A sum of squares for two coupled anharmonic coordinates

(a) A particle in two dimensions has H = −∇² + V with V = x⁴/4 − x²y²/4 + y⁴/2 (ħ²/2m = 1). E₀ is its lowest energy. Enclose E₀ between a sum of squares and a Gaussian.
(b) As in (a), with V = x⁴/4 − x²y²/4 + y⁴.
(c) As in (a), with V = x⁴/4 − x²y²/4 + 9y⁴.

Bounds are rounded outwards (lower ones down, upper ones up). Gaps and percentages come from the rounded numbers as printed.

(a) For any real vector field W, H = ΣAᵢ†Aᵢ + U with Aᵢ = ∂ᵢ + Wᵢ and U = V + div W − |W|². So E₀ ≥ min U.

W = (x/2, y/2) has div W = 1 and |W|² = x²/4 + y²/4, so
  U = x⁴/4 − x²y²/4 + y⁴/2 − x²/4 − y²/4 + 1
    = (1/4)(x² − y²/2 − 1/2)² + (7/16)(y² − 3/7)² + 6/7
and E₀ ≥ 6/7 > 0.85.

Upper bound. Let ψ² be Gaussian with variances (α, β) and mean 0, so that its kinetic energy is 1/(4α) + 1/(4β). Here ⟨V⟩ = 3α²/4 − αβ/4 + 3β²/2. With α = 1/2 and β = 1/2, E₀ ≤ (1/2 + 1/2) + (3/16 − 1/16 + 3/8) = 3/2 = 1.5.

So 0.85 ≤ E₀ ≤ 1.50, a gap of 45% of the zero-point energy. Numerically (uncertified) E₀ ≈ 1.439. On the same scale the lower bound misses it by 41%, and the upper by 4.2%.

(b) W = (2x/3, 2y/3) has div W = 4/3 and |W|² = 4x²/9 + 4y²/9, so
  U = x⁴/4 − x²y²/4 + y⁴ − 4x²/9 − 4y²/9 + 4/3
    = (1/4)(x² − y²/2 − 8/9)² + (15/16)(y² − 16/45)² + 412/405
and E₀ ≥ 412/405 > 1.01.

W = (x/2, y) has div W = 3/2 and |W|² = x²/4 + y², so
  U = x⁴/4 − x²y²/4 + y⁴ − x²/4 − y² + 3/2
    = (1/4)(x² − y²/2 − 1/2)² + (15/16)(y² − 3/5)² + 11/10
and E₀ ≥ 11/10 = 1.1.

Upper bound. Here ⟨V⟩ = 3α²/4 − αβ/4 + 3β². With α = 2/3 and β = 1/3, E₀ ≤ (3/8 + 3/4) + (1/3 − 1/18 + 1/3) = 125/72 < 1.74.

So 1.10 ≤ E₀ ≤ 1.74, a gap of 38% of the zero-point energy. Numerically (uncertified) E₀ ≈ 1.673. On the same scale the lower bounds 1.01 and 1.10 miss it by 40% and 34%, and the upper by 4.0%.

(c) W = (2x/3, 2y/3) has div W = 4/3 and |W|² = 4x²/9 + 4y²/9, so
  U = x⁴/4 − x²y²/4 + 9y⁴ − 4x²/9 − 4y²/9 + 4/3
    = (1/4)(x² − 5y²/2 − 8/9)² + (119/16)(y² − 16/153)² + x²y² + 484/459
and E₀ ≥ 484/459 > 1.054.

W = (x/2, 2y) has div W = 5/2 and |W|² = x²/4 + 4y², so
  U = x⁴/4 − x²y²/4 + 9y⁴ − x²/4 − 4y² + 5/2
    = (1/4)(x² − y²/2 − 1/2)² + (143/16)(y² − 3/13)² + 51/26
and E₀ ≥ 51/26 > 1.961.

Upper bound. Here ⟨V⟩ = 3α²/4 − αβ/4 + 27β². With α = 2/3 and β = 1/6, E₀ ≤ (3/8 + 3/2) + (1/3 − 1/36 + 3/4) = 211/72 < 2.931.

So 1.961 ≤ E₀ ≤ 2.931, a gap of 34% of the zero-point energy. Numerically (uncertified) E₀ ≈ 2.8482. On the same scale the lower bounds 1.054 and 1.961 miss it by 63% and 31%, and the upper by 2.9%.